Raising a lower bound one operator at a time: one C–O π bond and two lone pairs of formaldehyde oxide with its C–O2–O3 angle at 165°

Formaldehyde oxide (CH₂O₂, SMILES C=[O+][O-], with its heavy atoms numbered from the left), with its C–O2–O3 angle set to 165°. It lies in the xy plane. Bond lengths in Å: C–O2 1.25. We keep 6 electrons in 4 atom-centred combinations of RHF/def2-SVP orbitals, and freeze the other 18. They are 1 = p(O2), 2 = pz(C), 3 = pz(O2), 4 = pz(O3).

Let a_p and b_p remove an up and a down electron from orbital p, and E_pq = a_p†a_q + b_p†b_q. Then H = Σ h_pq E_pq + ½ Σ (pq|rs) (E_pq E_rs − δ_qr E_ps) is defined by these rounded integrals, with h_pq = h_qp and (pq|rs) = (qp|rs) = (rs|pq). Any others are set to zero. That can drop small repulsion integrals. With that and the rounding, this H is only a model of the active space. Energies are in millihartree.
h11 = −3383, h22 = −1962, h33 = −3374, h44 = −2468, h23 = −110, h24 = 11, h34 = −90
(11|11) = 834, (11|22) = 359, (11|33) = 742, (11|44) = 353, (22|22) = 616, (22|33) = 367, (22|44) = 203, (33|33) = 841, (33|44) = 368, (44|44) = 790
(12|12) = 2, (13|13) = 48, (23|23) = 6, (34|34) = 4
(11|23) = −13, (11|34) = −11, (22|23) = −3, (22|24) = 8, (22|34) = −7, (33|23) = −15, (33|34) = −13, (44|23) = −6, (44|24) = 6, (44|34) = −2

E₀ is the lowest energy of this finite-basis H for 6 electrons with total spin 0. ⟨H⟩ is linear in the moments γ_pq = ⟨E_pq⟩ and Γ(pq|rs) = ⟨E_pq E_rs⟩ − δ_qr γ_ps, the spin-free one- and two-electron reduced density matrices (RDMs). As H is real, we can take the state to be real, with γ_pq = γ_qp and Γ(pq|rs) = Γ(rs|pq) = Γ(qp|sr). Minimizing ⟨H⟩ over all values of the moments that meet a chosen set of necessary conditions is a semidefinite program, and gives a lower bound (the variational 2-RDM method, or bootstrap).

Our operators are the excitations E_pq, the triplet excitations M_pq = √6 b_p†a_q, the singlet pairs S_pq = b_q a_p + b_p a_q, the triplet pairs T_pq = √6 a_q a_p, the hole pairs S† and T†, and c_p = √2 a_p and c†. The square roots only clear fractions. Averaging a state over all directions of its spin leaves γ and Γ unchanged, so we always do so, for trial states too. Then γ and Γ determine the averages of our operators' products. Normal ordering gives
⟨E_pq†E_rs⟩ = δ_pr γ_qs + Γ(qp|rs)
⟨M_pq†M_rs⟩ = 3δ_pr γ_qs − Γ(qp|rs) − 2Γ(qs|rp)
⟨S_pq†S_rs⟩ = Γ(pr|qs) + Γ(ps|qr)
⟨T_pq†T_rs⟩ = Γ(pr|qs) − Γ(ps|qr)
For holes, add 2δ_pq w_rs + 2δ_rs w_pq − δ_ps w_rq − δ_rq w_ps to each Γ(pq|rs), where w = δ − γ.

The N-representability conditions that we impose are:
- Sum rules, two for the number of electrons and one for the total spin: R = Σ γ_pp − 6, R_pq = Σ_r Γ(pq|rr) − 5γ_pq and V_pq = Σ_r Γ(pr|rq) + γ_pq are zero.
- Box bounds: 0 ≤ γ_pp ≤ 2, 0 ≤ Γ(pp|qq) ≤ 4, and any other γ is within ±1 and Γ within ±2.
- ⟨A†A⟩ ≥ 0 for each single operator A above.
- The square O†O has ⟨O†O⟩ ≥ 0 for every real combination O of the operators in a chosen basis, so that their moment matrix ⟨A†B⟩ is positive semidefinite. It has a block for each type of operator, and the constant 1 counts as type E. Complete blocks give the P (S, T), Q (S†, T†) and G (E, M) conditions. With only two holes, Q alone would already be exact.

This H is small enough to diagonalize, so we do that first. To make a trial state, we take the main kets of the exact lowest state, and optimize and round their amplitudes. This trial state, which we don't normalize, gives an upper bound. In its kets, pq creates the singlet pair a_p†b_q† + a_q†b_p†, and pp creates a_p†b_p†.
ψ = 50|11 23 44⟩ + 43|11 33 44⟩ − 31|11 24 33⟩ + 21|11 22 44⟩ + 15|11 22 34⟩ + 4|11 22 33⟩
Its energy is U ≈ −10633.137, and its correlation energy, counted from the determinant of its most occupied natural orbitals, is 41. The orbitals hold 2.00, 0.90, 1.35 and 1.75 electrons. By the gap we mean U minus the lower bound, and by a gain or loss a rise or fall of the lower bound. We also solve with complete blocks beforehand, and use that bound and E₀ to judge our progress and decide when to stop.

We start with the operators that act on a single orbital:
Complete blocks: c, c†
Block E: 1, E11, E22, E33, E44
Block M: M11, M22, M33, M44
Block S: S11, S22, S33, S44
Block S†: S11†, S22†, S33†, S44†
The bound is then −10878.1.

At each step we look for single operators or small groups that would rule out the current minimizer, and shortlist them, mainly by cheap estimates that use ψ. We try each candidate by solving again, and keep the one that raises the bound most per operator. Those that we show or work through are picked afterwards: the winner, and a sample that favours large gains and violations. Choices are made before rounding, and ties or very near ties are broken arbitrarily. Gains, losses and computed bounds follow from the rounded gaps, so a very small gain or loss shows as zero. Moments, matrix entries, weights and other diagnostics are each rounded from unrounded values, so they can disagree in the last digits, or show as zero when small. Numbers are computed in floating point unless they are called proved. Proved bounds are rounded outwards, and the windows between them come from the printed numbers, as do percentages. By the minimizer we mean the optimal moments, taken near their analytic centre if they aren't unique.

The dual solution is a certificate: it writes ⟨H⟩ as the bound plus nonnegative terms, such as weighted squares. A term's slack is its value in ψ, so the slacks add up to the gap and show where the bound, or ψ, falls short. In a tight certificate, an operator's square can therefore have a large weight only if the operator nearly annihilates ψ. A certificate's split into squares isn't unique, so squares that we quote in different places can come from different splits.

Step 1. The gap is 245.0. We try 24 candidates, and show 11.
Slack in each block or other part of the certificate, leaving out any that rounds to zero: box bounds 147, single operators 36, E 6, S 2, S† 27, c 2, c† 25.
Terms with most slack, taking at most one from each block: 24(2 − Γ(23|33)) has 35; the square of S33† + 0.98 S22† + 0.34 S44† + 0.27 S11† with weight 16 has 27; 10(2 + Γ(34|44)) has 24.
(a) The minimizer has Γ(34|44) = −2 (0.39 in ψ; coefficient −4 in ⟨H⟩, counting every term with this moment), γ33 = 1.23, γ34 = 0.42, γ44 = 1.77, Γ(33|44) = 2, Γ(34|43) = −1 and Γ(44|44) = 1.54. For O = M43 − M44,
⟨O†O⟩ = [3γ33 − 2Γ(33|44) − Γ(34|43)] + [3γ44 − 3Γ(44|44)] − 2[3γ34 − 3Γ(34|44)] = 0.69 + 0.69 − 14.52 = −13.14, against 1.3 in ψ.
Adding M43 would constrain Γ(34|44), Γ(33|34) and Γ(11|34), whose box-bound terms have slack 24 + 20 + 10 = 54. It gains 42.6.
(b) The minimizer has Γ(22|24) = −2 (−0.18 in ψ; coefficient 16 in ⟨H⟩), γ22 = 1, γ24 = −0.48, Γ(22|22) = 0, Γ(22|44) = 1.77 and Γ(24|42) = −0.54. For O = S22† + 0.9 S24†,
⟨O†O⟩ = [4 − 4γ22 + 2Γ(22|22)] + 0.81[2 − γ22 − γ44 + Γ(22|44) + Γ(24|42)] + 1.8[2Γ(22|24) − 2γ24] = 0.00 + 0.37 − 5.47 = −5.10, against 2.1 in ψ.
Adding S24† would constrain Γ(22|24), whose box-bound term has slack 7. It gains 35.7.
(c) The minimizer has Γ(33|34) = 2 (0.33 in ψ; coefficient −26 in ⟨H⟩) and Γ(33|33) = 0.46. For O = E34 − 0.9 E33 + 0.6 E44,
⟨O†O⟩ = [γ44 + Γ(34|43)] + 0.81[γ33 + Γ(33|33)] + 0.36[γ44 + Γ(44|44)] − 1.8[γ34 + Γ(33|34)] + 1.2Γ(34|44) − 1.08Γ(33|44) = 0.77 + 1.37 + 1.19 − 4.36 − 2.40 − 2.16 = −5.59, against 0.32 in ψ.
Adding E34 would constrain Γ(34|44), Γ(33|34) and Γ(11|34), whose box-bound terms have slack 24 + 20 + 10 = 54. It gains 52.3.
Gains from other candidates: E32 → 44.0; E34, E42 and E43 → 86.7; E43 → 47.4; M24, M34 and M43 → 78.2; M24, M42 and M43 → 97.0; M42 → 43.9; S34 → 33.5; S34† → 43.1.
We keep E34, which moves an electron from pz(O3) to pz(O2). The new certificate has E34 in the square of E44 + 0.69 E34 − 0.22 E33 − 2.22 + …, with weight 13, and its cross terms with E34 supply −4.0 of the coefficient −26 of Γ(33|34) in ⟨H⟩.

In tables, O combines the new operators, and perhaps some already in the basis, so that its square has a negative average at the minimizer.

Step 2. The gap is 192.7. We try 19 candidates, and show 10.
The off-diagonal moments that lower the minimizer's energy most, relative to ψ, are Γ(23|33) = 2 (0.54 in ψ; coefficient −30 in ⟨H⟩), Γ(22|24) = −2 (−0.18 in ψ; coefficient 16 in ⟨H⟩) and γ23 = 0.87 (0.76 in ψ; coefficient −220 in ⟨H⟩).
The minimizer has Γ(13|41) = −0.64 (−0.40 in ψ; coefficient 0 in ⟨H⟩) and γ33 = 1.24 (1.35 in ψ). For A = M11, B = M43 and C = M33,
⟨A†A⟩ = 3γ11 − 3Γ(11|11) = 0
⟨A†B⟩ = −Γ(11|34) − 2Γ(13|41) = 0.43, ⟨B†B⟩ = 3γ33 − 2Γ(33|44) − Γ(34|43) = 0.73
⟨A†C⟩ = −Γ(11|33) − 2Γ(13|31) = 0, ⟨B†C⟩ = −3Γ(33|34) = −1.29, ⟨C†C⟩ = 3γ33 − 3Γ(33|33) = 2.27
So O = A − 0.9B − 0.4C has ⟨O†O⟩ = −0.75, against 0.042 in ψ.
Adding M43 gains 0.0.
Other candidates:
add | O | ⟨O†O⟩ | in ψ | gain
E24 | E22 + E24 | −2.7 | 1.1 | 34.0
E32 | E32 − 0.9 E33 + 0.8 E22 | −6.0 | 0.30 | 49.9
E42 | E42 + 0.9 E22 | −2.3 | 1.0 | 34.4
M23 | M23 − 0.9 M22 | −10 | 1.1 | 40.7
M23, M24, M42 | M22 − 0.8 M23 − 0.7 M42 − 0.3 M24 | −19 | 2.0 | 95.8
M42 | M42 − 0.8 M22 | −7.7 | 0.66 | 43.6
S23 | S33 − 0.9 S23 | −4.8 | 0.66 | 34.1
S24 | S22 + 0.9 S24 | −6.2 | 0.58 | 38.4
S24† | S22† + 0.9 S24† | −5.0 | 2.1 | 35.3
We keep E32, which moves an electron from pz(C) to pz(O2).

If a square averages to −v at the minimizer, forcing it up to zero should raise the bound by about kv²/2, where k is its stiffness. A new operator often gains more than that, since it allows other squares too. One extra solve gives the stiffness of every square: 1/k = gᵀ(∇²Φ)⁻¹g, where g is the gradient of that average with respect to the independent moments, and Φ = −μ Σ log det is the interior-point solver's barrier, summed over the blocks and scalar inequalities, at the central path's point with μ = gap/200. These estimates can be a poor guide, so we leave them out at steps where box bounds account for much of the gap.

Step 3. The gap is 142.8. We try 22 candidates, and show 10.
Slack by part: box bounds 28, single operators 35, E 21, S 2, S† 25, c 2, c† 30.
Terms with most slack: the square of c3† + 0.92 c2† − 0.08 c4† with weight 149 has 28; the square of S22† + 0.96 S33† + 0.36 S44† + 0.29 S11† with weight 15 has 25; 12(2 − Γ(12|41)) has 19.
(a) The minimizer has γ22 = 1 (0.90 in ψ) and Γ(23|32) = 0.53 (0.27 in ψ; coefficient 6 in ⟨H⟩). For A = T23† and B = T24†,
⟨A†A⟩ = 6 − 3γ22 − 3γ33 + Γ(22|33) − Γ(23|32) = 0
⟨A†B⟩ = −3γ34 + Γ(22|34) − Γ(23|42) = −0.21, ⟨B†B⟩ = 6 − 3γ22 − 3γ44 + Γ(22|44) − Γ(24|42) = 0
So O = A + B has ⟨O†O⟩ = −0.42, against 0 in ψ.
Adding T23† and T24† would give the enlarged matrix the lowest eigenvalue −0.21, whose eigenvector's square has stiffness 1.0, which suggests a gain of less than 0.1. They gain 0.0.
(b) The minimizer has Γ(22|24) = −2 (−0.18 in ψ; coefficient 16 in ⟨H⟩). For A = M42 and B = M22,
⟨A†A⟩ = 3γ22 − 2Γ(22|44) − Γ(24|42) = 0
⟨A†B⟩ = −3Γ(22|24) = 6, ⟨B†B⟩ = 3γ22 − 3Γ(22|22) = 3
So O = A − 0.8B has ⟨O†O⟩ = −7.7, against 0.66 in ψ.
Adding M42 would give eigenvalue −7.1 and stiffness 2.9, so we expect 73. It gains 40.7.
(c) The minimizer has Γ(22|23) = 0.88 (0.31 in ψ; coefficient −6 in ⟨H⟩), γ22 = 1, Γ(22|22) = 0, Γ(22|33) = 1.23 and Γ(23|32) = 0.53. For O = M32 + 0.6 M22,
⟨O†O⟩ = [3γ22 − 2Γ(22|33) − Γ(23|32)] + 0.36[3γ22 − 3Γ(22|22)] − 3.6Γ(22|23) = 0.01 + 1.08 − 3.17 = −2.08, against 0.06 in ψ.
Adding M32 would give eigenvalue −1.9 and stiffness 22, so we expect 40. It gains 89.7.
Gains from other candidates: E23 → 73.9; M24 → 24.3; S23 → 73.8; S24 → 32.8; T13† and T14† → 0.0; T23† and T34† → 0.0; T24† and T34† → 0.0.
We keep M32, which moves an electron from pz(C) to pz(O2) and flips its spin. To see why M32 and M22 go together, note that M32|11 22 44⟩ = −M22|11 23 44⟩. These kets have amplitudes 21 and 50 in ψ, so they cancel in M32 + 0.42 M22. Its square averages to 0.0024 in ψ, against 0.41 for M32 alone. The new certificate has M32 in the square of M32 + 0.42 M22 − 0.05 M33, with weight 78.

Step 4. The gap is 53.1. We try 22 candidates.
Terms with most slack: 12(2 − Γ(12|41)) has 19; the square of E22 + 0.57 E32 + 0.19 E44 − 1.61 + … with weight 165 has 13.
Off the diagonal, the energy is lowered most by Γ(22|24) = −2 (−0.18 in ψ; coefficient 16 in ⟨H⟩), γ34 = 0.46 (0.40 in ψ; coefficient −180 in ⟨H⟩), Γ(24|44) = −0.92 (−0.43 in ψ; coefficient 12 in ⟨H⟩) and Γ(33|34) = 0.49 (0.33 in ψ; coefficient −26 in ⟨H⟩).
As a check, we then solve for each operator not yet in block E, with these gains: E12 → 0.0; E13 → 0.0; E14 → 0.0; E21 → 0.0; E23 → 0.2; E24 → 28.0; E31 → 0.0; E41 → 0.0; E42 → 24.9; E43 → 3.7.
And for each not yet in block M: M12 → 0.0; M13 → 0.0; M14 → 0.0; M21 → 0.0; M23 → 6.7; M24 → 21.1; M31 → 0.0; M34 → 8.6; M41 → 0.0; M42 → 29.9; M43 → 7.3.
And for each not yet in block S: S12 → 0.0; S13 → 0.0; S14 → 0.0; S23 → 0.3; S24 → 29.1; S34 → 1.0.
And for each not yet in block S†: S12† → 0.0; S13† → 0.0; S14† → 0.0; S23† → 15.7; S24† → 22.6; S34† → 4.3.
The best of these is also the best of our candidates. We keep M42, which moves an electron from pz(C) to pz(O3) and flips its spin. Note that M42|11 22 34⟩ = M22|11 23 44⟩. These kets have amplitudes 15 and 50 in ψ, so they cancel in M42 − 0.3 M22. Its square averages to 0.017 in ψ, against 0.15 for M42 alone. The new certificate has M42 in the square of M42 − 0.49 M22 − 0.37 M44, with weight 5.4, and its cross terms with M42 supply all of the coefficient 16 of Γ(22|24) in ⟨H⟩.

Step 5. The gap is 23.20. We try 22 candidates.
Slack by part: E 13.3, M 1.1, S† 6.2, c† 2.6.
Terms with most slack: the square of E22 + 0.66 E32 − 0.15 E33 − 1.54 + … with weight 161 has 12; the square of S44† + 0.63 S33† + 0.35 S11† + 0.05 S22† with weight 41 has 6.
Off the diagonal, the energy is lowered most by γ34 = 0.47 (0.40 in ψ; coefficient −180 in ⟨H⟩), Γ(11|34) = 0.95 (0.80 in ψ; coefficient −22 in ⟨H⟩) and Γ(33|34) = 0.45 (0.33 in ψ; coefficient −26 in ⟨H⟩).
As a check, we then solve for each operator not yet in block E, with these gains: E12 → 0.00; E13 → 0.00; E14 → 0.00; E21 → 0.00; E23 → 0.64; E24 → 0.36; E31 → 0.00; E41 → 0.00; E42 → 0.26; E43 → 2.69.
And for each not yet in block M: M12 → 0.00; M13 → 0.00; M14 → 0.00; M21 → 0.00; M23 → 7.81; M24 → 0.15; M31 → 0.00; M34 → 3.60; M41 → 0.00; M43 → 3.99.
And for each not yet in block S: S12 → 0.00; S13 → 0.00; S14 → 0.00; S23 → 0.20; S24 → 0.00; S34 → 0.00.
And for each not yet in block S†: S12† → 0.00; S13† → 0.00; S14† → 0.00; S23† → 17.05; S24† → 0.07; S34† → 0.28.
The best of these is also the best of our candidates. We keep S23†, which puts a singlet pair into pz(C) and pz(O2). Note that S22†|11 33 44⟩ = −S23†|11 23 44⟩. These kets have amplitudes 43 and 50 in ψ, so they cancel in S22† + 0.86 S23†. Its square averages to 0 in ψ, against 0.76 for S22† alone. The new certificate has S23† in the square of S22† + 0.94 S23† + 0.17 S33†, with weight 92.

Step 6. The gap is 6.15. We try 22 candidates.
Slack by part: E 1.7, M 0.7, S† 1.5, c† 2.3.
Off the diagonal, the energy is lowered most by γ34 = 0.429 (0.398 in ψ; coefficient −180 in ⟨H⟩), Γ(33|34) = 0.52 (0.33 in ψ; coefficient −26 in ⟨H⟩) and Γ(11|34) = 0.86 (0.80 in ψ; coefficient −22 in ⟨H⟩).
As a check, we then solve for each operator not yet in block E, with these gains: E12 → 0.00; E13 → 0.00; E14 → 0.00; E21 → 0.00; E23 → 0.00; E24 → 1.14; E31 → 0.00; E41 → 0.00; E42 → 1.84; E43 → 0.00.
And for each not yet in block M: M12 → 0.00; M13 → 0.00; M14 → 0.00; M21 → 0.00; M23 → 0.33; M24 → 0.06; M31 → 0.00; M34 → 1.44; M41 → 0.00; M43 → 1.73.
And for each not yet in block S†: S12† → 0.00; S13† → 0.00; S14† → 0.00; S24† → 1.35; S34† → 1.02.
The best of these is also the best of our candidates. We keep E42, which moves an electron from pz(C) to pz(O3).

Step 7. The gap is 4.31. We try 20 candidates, and show 9.
Slack by part: E 1.15, M 1.01, S† 0.80, c† 1.35.
(a) The minimizer has Γ(13|41) = −0.51 (−0.40 in ψ; coefficient 0 in ⟨H⟩) and Γ(34|44) = 0.43 (0.39 in ψ; coefficient −4 in ⟨H⟩). For A = M44, B = M11 and C = M34,
⟨A†A⟩ = 3γ44 − 3Γ(44|44) = 0.84
⟨A†B⟩ = −Γ(11|44) − 2Γ(14|41) = 0, ⟨B†B⟩ = 3γ11 − 3Γ(11|11) = 0
⟨A†C⟩ = −3Γ(34|44) = −1.28, ⟨B†C⟩ = −Γ(11|34) − 2Γ(13|41) = 0.16, ⟨C†C⟩ = 3γ44 − 2Γ(33|44) − Γ(34|43) = 1.73
So O = A − 0.9B + 0.8C has ⟨O†O⟩ = −0.33, against 0.052 in ψ.
Adding M34 would give eigenvalue −0.15 and stiffness 62, so we expect 0.70. It gains 2.83.
(b) The minimizer has Γ(23|24) = 0 (−0.13 in ψ; coefficient 0 in ⟨H⟩) and Γ(23|34) = 0.69 (0.61 in ψ; coefficient 0 in ⟨H⟩). For A = S34†, B = S23† and C = S22†,
⟨A†A⟩ = 2 − γ33 − γ44 + Γ(33|44) + Γ(34|43) = 0.15
⟨A†B⟩ = −γ24 + Γ(23|34) + Γ(24|33) = 0.41, ⟨B†B⟩ = 2 − γ22 − γ33 + Γ(22|33) + Γ(23|32) = 1.00
⟨A†C⟩ = 2Γ(23|24) = 0, ⟨B†C⟩ = −2γ23 + 2Γ(22|23) = −0.85, ⟨C†C⟩ = 4 − 4γ22 + 2Γ(22|22) = 0.73
So O = A − 0.9B − 0.8C has ⟨O†O⟩ = −0.53, against 0.008 in ψ.
Adding S34† would give eigenvalue −0.22 and stiffness 0.0060, so we expect less than 0.01. It gains 0.48.
Gains from other candidates: E24 → 1.08; M23 → 0.47; M43 → 1.99; S23 and S24 → 0.00; T12† and T13† → 0.07; T23† and T24† → 2.70; T24† and T34† → 0.07.
We keep M34, which moves an electron from pz(O3) to pz(O2) and flips its spin. The operator M34 + 1.6 M44 puts an electron into the combination of orbitals φ3 + 1.6φ4 (where φ_p is orbital p), which already holds 2.00 electrons. So its square averages to only 0.006 in ψ, against 1.8 for M34 alone. The new certificate has M34 in the square of M44 + 0.67 M33 + 0.65 M22 + 0.26 M34 + 0.17 M32 + …, with weight 79, and its cross terms with M34 supply 21 of the coefficient 22 of γ24 in ⟨H⟩.

Step 8. The gap is 1.477. We try 22 candidates, and show 9.
(a) The minimizer has Γ(11|34) = 0.813 (0.796 in ψ; coefficient −22 in ⟨H⟩) and Γ(13|41) = −0.412 (−0.398 in ψ; coefficient 0 in ⟨H⟩). For A = T13† and B = T14†,
⟨A†A⟩ = 6 − 3γ11 − 3γ33 + Γ(11|33) − Γ(13|31) = 0
⟨A†B⟩ = −3γ34 + Γ(11|34) − Γ(13|41) = 0.013, ⟨B†B⟩ = 6 − 3γ11 − 3γ44 + Γ(11|44) − Γ(14|41) = 0
So O = A − B has ⟨O†O⟩ = −0.026, against 0 in ψ.
Adding T13† and T14† would give eigenvalue −0.013 and stiffness 8100, so we expect 0.68. They gain 0.567.
(b) The minimizer has Γ(23|24) = 0 (−0.13 in ψ; coefficient 0 in ⟨H⟩). For A = M42, B = M33 and C = M23,
⟨A†A⟩ = 3γ22 − 2Γ(22|44) − Γ(24|42) = 0.17
⟨A†B⟩ = −2Γ(23|34) − Γ(24|33) = −0.50, ⟨B†B⟩ = 3γ33 − 3Γ(33|33) = 1.69
⟨A†C⟩ = −3Γ(23|24) = 0, ⟨B†C⟩ = −3Γ(23|33) = −1.64, ⟨C†C⟩ = 3γ33 − 2Γ(22|33) − Γ(23|32) = 1.75
So O = A + 0.8B + 0.7C has ⟨O†O⟩ = −0.53, against 0.084 in ψ.
Adding M23 would give eigenvalue −0.31 and stiffness 0.00094, so we expect less than 0.001. It gains 0.131.
(c) The minimizer has Γ(23|24) = 0 (−0.13 in ψ; coefficient 0 in ⟨H⟩). For A = S34†, B = S23† and C = S22†,
⟨A†A⟩ = 2 − γ33 − γ44 + Γ(33|44) + Γ(34|43) = 0.11
⟨A†B⟩ = −γ24 + Γ(23|34) + Γ(24|33) = 0.33, ⟨B†B⟩ = 2 − γ22 − γ33 + Γ(22|33) + Γ(23|32) = 1.02
⟨A†C⟩ = 2Γ(23|24) = 0, ⟨B†C⟩ = −2γ23 + 2Γ(22|23) = −0.88, ⟨C†C⟩ = 4 − 4γ22 + 2Γ(22|22) = 0.76
So O = A − 0.9B − 0.8C has ⟨O†O⟩ = −0.44, against 0.008 in ψ.
Adding S34† would give eigenvalue −0.19 and stiffness 0.0019, so we expect less than 0.001. It gains 1.029.
Gains from other candidates: E24 → 0.557; E43 → 0.087; M24 → 0.104; M43 → 0.189; S23, S24 and S34 → 0.000; S23 and S34 → 0.000.
We keep S34†, which puts a singlet pair into pz(O2) and pz(O3). The operator S34† + 0.6 S33† puts an electron into the combination of orbitals φ4 + 0.6φ3, which already holds 2.00 electrons. So its square averages to only 0.0024 in ψ, against 0.093 for S34† alone. The new certificate has S34† in the square of S44† + 0.84 S34† + 0.56 S33† + 0.06 S23†, with weight 88.

Step 9. The gap is 0.448. We try 18 candidates.
Slack by part: E 0.210, M 0.094, S† 0.144.
Terms with most slack: the square of E42 + 0.51 E32 + 0.17 E44 − 0.12 E22 + … with weight 79 has 0.21; the square of S11† + 0.18 S33† − 0.14 S22† + 0.12 S34† + … with weight 215 has 0.14.
As a check, we then solve for each operator not yet in block E, with these gains: E12 → 0.000; E13 → 0.000; E14 → 0.000; E21 → 0.000; E23 → 0.021; E24 → 0.172; E31 → 0.000; E41 → 0.000; E43 → 0.000.
And for each not yet in block M: M12 → 0.000; M13 → 0.000; M14 → 0.000; M21 → 0.000; M23 → 0.039; M24 → 0.290; M31 → 0.000; M41 → 0.000; M43 → 0.089.
And for each not yet in block S†: S12† → 0.000; S13† → 0.000; S14† → 0.000; S24† → 0.242.
The best of these is also the best of our candidates. We keep M24, which moves an electron from pz(O3) to pz(C) and flips its spin. The operator M24 − 2.3 M44 puts an electron into the combination of orbitals φ2 − 2.3φ4, which already holds 1.95 electrons. So its square averages to only 0.65 in ψ, against 2.7 for M24 alone. The new certificate has M24 in the square of M44 − 0.63 M32 + 0.51 M34 − 0.24 M22 − 0.08 M24 + …, with weight 59, and its cross terms with M24 supply 6.9 of the coefficient 22 of γ24 in ⟨H⟩.

With 9 operators added, the bound is −10633.295 and the gap is 0.158. We stop here, because little is left to gain in this way.

To judge what completing one block would gain, we can add up kv²/2 over the negative eigenvectors that it would have at the last minimizer:
block | lowest eigenvalue | Σ kv²/2 | gain
E | −0.10 | <0.001 | 0.010
M | −0.34 | <0.001 | 0.010
S | −0.094 | <0.001 | 0.000
S† | −0.21 | 0.001 | 0.010
T | 0.014 | 0 | 0.000
T† | −0.00065 | 0.002 | 0.001
Completing every block, which gives all of P, Q and G, would leave a gap of 0.148. Adding the T1 and T2 conditions as well, ⟨O†O + OO†⟩ ≥ 0 for every cubic O, would leave 0.148.

To see which of the first 8 choices still matter, we take each out of the final basis in turn:
operators | gain when added | loss if removed now
E34 | 52.3 | 0.001
E32 | 49.9 | 1.057
M32 | 89.7 | 19.99
M42 | 29.9 | 0.526
S23† | 17.05 | 10.58
E42 | 1.84 | 0.048
M34 | 2.83 | 3.39
S34† | 1.029 | 1.215

Call an orbital full if it holds over 1.5 electrons in ψ, empty if under 0.5, and otherwise half-full. This is what the bound loses when a whole class of operators is taken out of the basis, leaving aside the constant and any linear operators:
block | takes electrons from | puts them into | operators | loss
E | full | full | 2 | 0.462
E | half-full | half-full | 3 | 1.062
E | full | half-full | 1 | 0.001
E | half-full | full | 1 | 0.048
M | full | full | 2 | 2.008
M | half-full | half-full | 3 | 27.00
M | full | half-full | 2 | 3.67
M | half-full | full | 1 | 0.526
S | full, full | – | 2 | 0.000
S | half-full, half-full | – | 2 | 0.000
S† | – | full, full | 2 | 69.2
S† | – | half-full, half-full | 3 | 72.9
S† | – | full, half-full | 1 | 1.215

For a proof in whole numbers, we take the conditions that we chose, and leave out operators or split blocks wherever that loses little. We then search for whole numbers near their sum-of-squares certificate for 20⟨H⟩, by lattice reduction and simulated annealing. Each Gram matrix Z below is given by its lower triangle. It is positive semidefinite, since in Gaussian elimination every pivot is positive, and so Σ Z_AB ⟨A†B⟩ ≥ 0.

1: 2056
E42: −203 790
E32: −142 482 295
E44: −527 129 83 143
E22: −510 −5 2 125 131
E33: −490 −18 −7 119 126 123
Pivots: 2056, 770, 0.75, 0.18, 0.23, 0.11

M44: 3875
M22: 2196 2127
M32: 19 1062 2011
M33: 2221 1672 169 1627
M34: 920 348 40 338 330
M42: 121 −44 −214 98 20 188
M24: −118 −11 70 −40 −38 0 8
Pivots: 3875, 883, 759, 13, 0.15, 1.1, 0.01

S44†: 5535
S11†: 0 4796
S22†: 0 10 1969
S23†: 30 0 1692 1526
S34†: 1470 0 105 156 876
S33†: 20 240 30 237 487 857
Pivots: 5535, 4796, 1969, 72, 433, 0.08

Single squares, with |O|² = O†O: 2799|S13†|² + 1460|T23†|² + 2107|T13†|²
Sum rules: −20962 R + 2823 R11 + 4357 R22 − 520 R23 + 7111 R33 − 440 R34 + 4237 R44 − 4075 V11 + 4115 V22 + 4343 V33 + 4075 V44
Subtract the averages of all these from 20⟨H⟩. For example, these coefficients of 20⟨H⟩ split as follows:
γ23: −4400 = −298 (E) + 1014 (M) − 7716 (S†) + 2600 (sum rules)
γ24: 440 = −148 (E) + 900 (M) − 312 (S†)
γ34: −3600 = 2028 (M) − 7828 (S†) + 2200 (sum rules)
Γ(11|23): −520 = −520 (sum rules)
Γ(11|34): −440 = −440 (sum rules)
Γ(13|31): 960 = 692 (single squares) + 268 (sum rules)
Γ(23|33): −600 = −14 (E) − 1014 (M) + 948 (S†) − 520 (sum rules)
Γ(23|44): −240 = 166 (E) + 114 (M) − 520 (sum rules)
The remainder is −212260 − 204γ11, which by the box bounds is at least −212668.
So E₀ ≥ −212668/20. The computed bound was −10633.295, so this shorter proof gives up 0.105.

With the trial state, we have proved −10633.400 ≤ E₀ ≤ −10633.136, a window of 0.264, or 0.64% of ψ's correlation energy. Our earlier diagonalization gave E₀ ≈ −10633.285, so the lower bound is off by 0.115 and the upper by 0.149.